NH₄¹⁰⁺ as an even chain of five: a lower bound from the local energy, built term by term

An electron moves around these fixed nuclei, with positions (x, y, z) in bohr:
  1: charge 7 at (0, 0, −0.012)
  2: charge 1 at (0, 0, 0.388)
  3: charge 1 at (0, 0, 0.788)
  4: charge 1 at (0, 0, 1.188)
  5: charge 1 at (0, 0, 1.588)
E is the ground-state energy. In atomic units, without the constant repulsion between the nuclei, H = −∇²/2 + V, where V is the sum over the nuclei of −(charge)/(distance from the nucleus). Write Δ for ∇².
A variational calculation with many Gaussians gives E ≈ −29.745 (computed). The task is to prove a lower bound without a basis set.

Terms that are alike share a coefficient, and are written as sums:
  Σ is over all the nuclei
  Σ_A is over nucleus 1
  Σ_B is over nucleus 2
  Σ_C is over nucleus 3
  Σ_D is over nucleus 4
  Σ_F is over nucleus 5
  Σ_K is over the pair (1, 2), 0.40 apart
  Σ_L is over the pair (2, 3), 0.40 apart
  Σ_M is over the pair (3, 4), 0.40 apart
Inside a sum, a is the electron's distance from the first nucleus and b from the second. So |∇a| = 1 and Δa = 2/a, and c = ∇a·∇b is the cosine of the angle between the directions to the two nuclei. Also r² = x² + y² + z².

The local energy of φ = exp(−S) is
  W = Hφ/φ = V + ΔS/2 − |∇S|²/2.
For any state ψ, integration by parts gives ⟨ψ|H − W|ψ⟩ = ∫|∇ψ − ψ∇φ/φ|²/2 ≥ 0, so E ≥ inf W (Barta's inequality). Here S must be finite inside the region. It may have cusps, but no kink across a surface, which would add a delta function to W. W is concave in the coefficients of S, so optimizing them is a convex problem with one constraint for each configuration, and only a few constraints are active. Adding a multiple of f to S changes W at the rate Δf/2 − ∇S·∇f. It can raise the best bound by at most its coefficient times the sum of these rates, weighted by the active constraints' Lagrange multipliers. Limits are for ε → 0⁺. Where W diverges, the constraint is that its leading coefficient is not negative, and the rates are those of that coefficient. The rates use the printed coefficients. Multipliers and optimized values are only computed. The multipliers add up to 1, apart from those where W diverges, and negligible ones are left out. “Proved” means that W ≥ the bound was verified for all configurations by interval arithmetic on boxes, with 1/r as a coordinate far away, and with each pole bounded through its coefficient. Proved bounds are rounded down, and the gaps and their percentages come from the bounds and E as printed.

Start with S = α Σ_A(a) + β Σ_B(a) + γ Σ_C(a) + δ Σ_D(a) + η Σ_F(a), a product of orbitals on all the nuclei. W's poles at the nuclei must not be negative, so α ≥ 7, β ≥ 1, γ ≥ 1, δ ≥ 1 and η ≥ 1. But far away all the ∇a are parallel, so |∇S|² tends to at least 121, and the best bound is only −121/2. S needs each cusp only near its own nucleus.

Each new term comes from a scan of simple ones, with additive constants sized from the variational calculation. Every candidate in turn is added, with all the coefficients roughly optimized, and one is picked by how close its bound comes to the computed E, with a penalty for a long formula. The other candidates shown are sampled afterwards, favouring those that gain, but leaving out any that beat it or nearly tie. Pairs of the candidates shown are tried too, though some may be skipped. A pair is kept only if it looks clearly better than those tried that include the term picked and have no tiny coefficient. The search also tries dropping a term that it added earlier, or changing any additive constant in it. These tries are reported only when they are adopted.

Round 1. About 370 candidates are tried for a term ζf, including these:
  f = Σ_B(ln(0.2 + a)), Δf = Σ_B(2/(a(0.2 + a)) − 1/(0.2 + a)²).
  f = Σ_K(ln(a² + b²)), Δf = Σ_K(12/(a² + b²) − 4a²/(a² + b²)² − 4b²/(a² + b²)² − 8abc/(a² + b²)²).
  f = Σ_L(ab/(a + b)), Δf = Σ_L(2a/(b(a + b)) + 2b/(a(a + b)) + 2c/(a + b) − 2a(2 + c)/(a + b)² − 2b(2 + c)/(a + b)² + 4ab(1 + c)/(a + b)³).
  f = ln(Σ(exp(−6a))), for which, with m for the sum, ∇m = Σ((−6 exp(−6a))∇a), Δm = Σ((36 − 12/a) exp(−6a)) and Δf = Δm/m − |∇m|²/m².
With all the coefficients optimized again:
  f | best ζ | bound
  Σ_B(ln(0.2 + a)) | 1.8 | −32.0
  Σ_K(ln(a² + b²)) | no gain (meaning under about 1% of what is left to gain)
  Σ_L(ab/(a + b)) | 2.0 | −38.4
  ln(Σ(exp(−6a))) | −0.22 | −30.4
Keep ln(Σ(exp(−6a))), so that S = α Σ_A(a) + β Σ_B(a) + γ Σ_C(a) + δ Σ_D(a) + η Σ_F(a) + ζ ln(Σ(exp(−6a))).
With ζ = −0.223, η = 0.09, δ = 0.02, γ = 0.1, β = −0.07 and α = 5.847, E ≥ −30.4 is proved, which leaves a gap of 0.66 to the computed E.
At the optimum, the active constraints are:
  (1) (0.14, 0, 0.01), 0.14 from nucleus 1: multiplier 0.774
  (2) (0, 0, −0.13), 0.12 from nucleus 1: multiplier 0.16
  (3) (0, 0, 0.46), 0.072 from nucleus 2: multiplier 0.05
  (4) (0, 0, 1.28), 0.092 from nucleus 4: multiplier 0.01
  (5) (0, 0, 0.9), 0.11 from nucleus 3: multiplier 0.006

Round 2. About 350 candidates are tried for a term κf, including these:
  f = ln(Σ_A(exp(−4a)) + 0.1 Σ_B(exp(−4a)) + Σ_C(exp(−4a)) + Σ_D(exp(−4a)) + Σ_F(exp(−4a))).
  f = Σ_K((a − b)⁴), Δf = Σ_K(8(a − b)³/a − 8(a − b)³/b + 24(1 − c)(a − b)²).
  f = √(0.1 + r²), Δf = 3/√(0.1 + r²) − r²/((0.1 + r²)√(0.1 + r²)).
  f = ln(30 Σ_A(exp(−8a)) + Σ_B(exp(−8a)) + Σ_C(exp(−8a)) + Σ_D(exp(−8a)) + Σ_F(exp(−8a))).
  f = Σ_K(ln(a + b)), Δf = Σ_K(2/(a(a + b)) + 2/(b(a + b)) − 2(1 + c)/(a + b)²).
  f = Σ_B(a²/(0.5 + a)), Δf = Σ_B(6/(0.5 + a) − 6a/(0.5 + a)² + 2a²/(0.5 + a)³).
With all the coefficients optimized again:
  f | rates at (1), (2), (3), (4), (5) | weighted sum | best κ | bound
  ln(Σ_A(exp(−4a)) + 0.1 Σ_B(exp(−4a)) + Σ_C(exp(−4a)) + Σ_D(exp(−4a)) + Σ_F(exp(−4a))) | 0.85, −2.7, −13, −12, −12 | −0.62 | −0.32 | −30.28
  Σ_K((a − b)⁴) | 0.70, −1.7, −3.0, −0.089, −0.22 | 0.12 | no gain
  √(0.1 + r²) | 1.3, 1.4, −3.2, −5.6, −4.9 | 0.98 | 0.22 | −30.17
  ln(30 Σ_A(exp(−8a)) + Σ_B(exp(−8a)) + Σ_C(exp(−8a)) + Σ_D(exp(−8a)) + Σ_F(exp(−8a))) | −0.56, −9.1, −4.8, −22, −7.5 | −2.4 | −0.20 | −30.00
  Σ_K(ln(a + b)) | −2.5, −12, −0.97, −5.6, −7.9 | −4.0 | −0.028 | −30.29
  Σ_B(a²/(0.5 + a)) | 0.84, −3.9, 3.1, −4.7, −3.1 | 0.12 | 0.90 | −30.28
Keep ln(30 Σ_A(exp(−8a)) + Σ_B(exp(−8a)) + Σ_C(exp(−8a)) + Σ_D(exp(−8a)) + Σ_F(exp(−8a))), so that S = α Σ_A(a) + β Σ_B(a) + γ Σ_C(a) + δ Σ_D(a) + η Σ_F(a) + ζ ln(Σ(exp(−6a))) + κ ln(30 Σ_A(exp(−8a)) + Σ_B(exp(−8a)) + Σ_C(exp(−8a)) + Σ_D(exp(−8a)) + Σ_F(exp(−8a))).
With κ = −0.2, ζ = −0.09, η = −0.2, δ = −0.02, γ = 0.44, β = −0.065 and α = 4.954, E ≥ −30.01 is proved, which leaves a gap of 0.27.

Round 3. About 350 candidates are tried for a term νf, including these:
  f = Σ_M(ln(0.03 + (a − b)²)), Δf = Σ_M(4(a − b)/(a(0.03 + (a − b)²)) − 4(a − b)/(b(0.03 + (a − b)²)) + 4(1 − c)/(0.03 + (a − b)²) + 8(a − b)²(c − 1)/(0.03 + (a − b)²)²).
  f = Σ_L((a − b)⁴), Δf = Σ_L(8(a − b)³/a − 8(a − b)³/b + 24(1 − c)(a − b)²).
  f = Σ_M(ln(0.1 + (a − b)²)), Δf = Σ_M(4(a − b)/(a(0.1 + (a − b)²)) − 4(a − b)/(b(0.1 + (a − b)²)) + 4(1 − c)/(0.1 + (a − b)²) + 8(a − b)²(c − 1)/(0.1 + (a − b)²)²).
  f = z/√(0.03 + r²), Δf = 3r²z/((0.03 + r²)²√(0.03 + r²)) − 5z/((0.03 + r²)√(0.03 + r²)).
  f = Σ_K((a − b)³), Δf = Σ_K(−6a²/b + 30a + 6b²/a − 30b − 12ac + 12bc).
With all the coefficients optimized again:
  f | best ν | bound
  Σ_M(ln(0.03 + (a − b)²)) | no gain
  Σ_L((a − b)⁴) | no gain
  Σ_M(ln(0.1 + (a − b)²)) | −0.22 | −29.993
  z/√(0.03 + r²) | 0.026 | −29.843
  Σ_K((a − b)³) | 0.084 | −29.940
Keep z/√(0.03 + r²), so that S = α Σ_A(a) + β Σ_B(a) + γ Σ_C(a) + δ Σ_D(a) + η Σ_F(a) + ζ ln(Σ(exp(−6a))) + κ ln(30 Σ_A(exp(−8a)) + Σ_B(exp(−8a)) + Σ_C(exp(−8a)) + Σ_D(exp(−8a)) + Σ_F(exp(−8a))) + νz/√(0.03 + r²).
With ν = 0.025, κ = −0.22, ζ = −0.063, η = −0.3, δ = 0.467, γ = 0.085, β = 0.0545 and α = 4.906, E ≥ −29.849 is proved, which leaves a gap of 0.10.
At the optimum, the active constraints are:
  (1) (0.186, 0, 0.054), 0.20 from nucleus 1: multiplier 0.729
  (2) (0, 0, −0.25), 0.24 from nucleus 1: multiplier 0.18
  (3) (0, 0, −0.034), 0.022 from nucleus 1: multiplier 0.05
  (4) (0.07, 0, 0.3), 0.11 from nucleus 2: multiplier 0.04
  (5) (0, 0, 0.52), 0.13 from nucleus 2: multiplier 0.001

Round 4. About 350 candidates are tried for a term τf, including these:
  f = Σ_B(ln(0.03 + a²)), Δf = Σ_B(6/(0.03 + a²) − 4a²/(0.03 + a²)²).
  f = ln(0.01 + r²), Δf = 6/(0.01 + r²) − 4r²/(0.01 + r²)².
  f = 1/(0.03 + r²), Δf = 8r²/(0.03 + r²)³ − 6/(0.03 + r²)².
  f = Σ_A(ln(0.01 + a²)), Δf = Σ_A(6/(0.01 + a²) − 4a²/(0.01 + a²)²).
With all the coefficients optimized again:
  f | rates at (1), (2), (3), (4), (5) | weighted sum | best τ | bound
  Σ_B(ln(0.03 + a²)) | 1.2, −19, −23, 74, 14 | −0.72 | −0.0061 | −29.840
  ln(0.01 + r²) | −27, −33, 210, −23, −19 | −16 | −0.0035 | −29.817
  1/(0.03 + r²) | 420, 390, −2400, 230, 77 | 270 | 0.00017 | −29.820
  Σ_A(ln(0.01 + a²)) | −27, −33, 250, −23, −19 | −14 | −0.0026 | −29.826
Keep ln(0.01 + r²), so that S = α Σ_A(a) + β Σ_B(a) + γ Σ_C(a) + δ Σ_D(a) + η Σ_F(a) + ζ ln(Σ(exp(−6a))) + κ ln(30 Σ_A(exp(−8a)) + Σ_B(exp(−8a)) + Σ_C(exp(−8a)) + Σ_D(exp(−8a)) + Σ_F(exp(−8a))) + νz/√(0.03 + r²) + τ ln(0.01 + r²).
With τ = −0.0036, ν = 0.021, κ = −0.22, ζ = −0.067, η = −0.3, δ = 0.457, γ = 0.093, β = 0.037 and α = 4.92, E ≥ −29.82 is proved, which leaves a gap of 0.075.
At the optimum, the active constraints with the largest multipliers are:
  (1) (0.24, 0, 0.05), 0.25 from nucleus 1: multiplier 0.364
  (2) (0.054, 0, 0.094), 0.12 from nucleus 1: multiplier 0.21
  (3) (0, 0, −0.25), 0.24 from nucleus 1: multiplier 0.2
  (4) (0, 0, −0.06), 0.048 from nucleus 1: multiplier 0.13

Round 5. About 340 candidates are tried for a term ξf, including these:
  f = z²/(0.01 + r²)², Δf = 2/(0.01 + r²)² − 28z²/(0.01 + r²)³ + 24r²z²/(0.01 + r²)⁴.
  f = ln(0.5 Σ_A(exp(−8a)) + Σ_B(exp(−8a)) + Σ_C(exp(−8a)) + Σ_D(exp(−8a)) + Σ_F(exp(−8a))).
  f = ln(Σ_A(exp(−4a)) + Σ_B(exp(−4a)) + 0.03 Σ_C(exp(−4a)) + Σ_D(exp(−4a)) + Σ_F(exp(−4a))).
  f = Σ_D(1/(0.01 + a²)), Δf = Σ_D(8a²/(0.01 + a²)³ − 6/(0.01 + a²)²).
  f = Σ_D(1/(0.1 + a²)), Δf = Σ_D(8a²/(0.1 + a²)³ − 6/(0.1 + a²)²).
With all the coefficients optimized again:
  f | best ξ | bound
  z²/(0.01 + r²)² | −0.0000073 | −29.804
  ln(0.5 Σ_A(exp(−8a)) + Σ_B(exp(−8a)) + Σ_C(exp(−8a)) + Σ_D(exp(−8a)) + Σ_F(exp(−8a))) | 0.029 | −29.799
  ln(Σ_A(exp(−4a)) + Σ_B(exp(−4a)) + 0.03 Σ_C(exp(−4a)) + Σ_D(exp(−4a)) + Σ_F(exp(−4a))) | −0.034 | −29.812
  Σ_D(1/(0.01 + a²)) | no gain
  Σ_D(1/(0.1 + a²)) | no gain
Keep ln(0.5 Σ_A(exp(−8a)) + Σ_B(exp(−8a)) + Σ_C(exp(−8a)) + Σ_D(exp(−8a)) + Σ_F(exp(−8a))), so that S = α Σ_A(a) + β Σ_B(a) + γ Σ_C(a) + δ Σ_D(a) + η Σ_F(a) + ζ ln(Σ(exp(−6a))) + κ ln(30 Σ_A(exp(−8a)) + Σ_B(exp(−8a)) + Σ_C(exp(−8a)) + Σ_D(exp(−8a)) + Σ_F(exp(−8a))) + νz/√(0.03 + r²) + τ ln(0.01 + r²) + ξ ln(0.5 Σ_A(exp(−8a)) + Σ_B(exp(−8a)) + Σ_C(exp(−8a)) + Σ_D(exp(−8a)) + Σ_F(exp(−8a))).
With ξ = 0.03, τ = −0.003, ν = 0.024, κ = −0.18, ζ = −0.1223, η = −0.04, δ = 0.04, γ = 0.254, β = 0.033 and α = 5.1466, E ≥ −29.801 is proved, which leaves a gap of 0.056.

So far, S = 5.1466 Σ_A(a) + 0.033 Σ_B(a) + 0.254 Σ_C(a) + 0.04 Σ_D(a) − 0.04 Σ_F(a) − 0.1223 ln(Σ(exp(−6a))) − 0.18 ln(30 Σ_A(exp(−8a)) + Σ_B(exp(−8a)) + Σ_C(exp(−8a)) + Σ_D(exp(−8a)) + Σ_F(exp(−8a))) + 0.024z/√(0.03 + r²) − 0.003 ln(0.01 + r²) + 0.03 ln(0.5 Σ_A(exp(−8a)) + Σ_B(exp(−8a)) + Σ_C(exp(−8a)) + Σ_D(exp(−8a)) + Σ_F(exp(−8a)))
gives E ≥ −29.801. The gap is 0.19% of the binding energy, −E.

The search went further. Those steps are left out, as each gained little or was not proved, but they did lead to a better bound. The best one proved is E ≥ −29.796, which leaves a gap of 0.051, and comes from
  S = 5.17 Σ_A(a) + 0.028 Σ_B(a) + 0.342 Σ_C(a) − 0.18 Σ_D(a) + 0.09 Σ_F(a) − 0.1224 ln(Σ(exp(−6a))) − 0.176 ln(30 Σ_A(exp(−8a)) + Σ_B(exp(−8a)) + Σ_C(exp(−8a)) + Σ_D(exp(−8a)) + Σ_F(exp(−8a))) + 0.022z/√(0.03 + r²) − 0.0024 ln(0.01 + r²) + 0.03 ln(0.5 Σ_A(exp(−8a)) + Σ_B(exp(−8a)) + Σ_C(exp(−8a)) + Σ_D(exp(−8a)) + Σ_F(exp(−8a))) + 0.0000007z/(0.01 + r²)².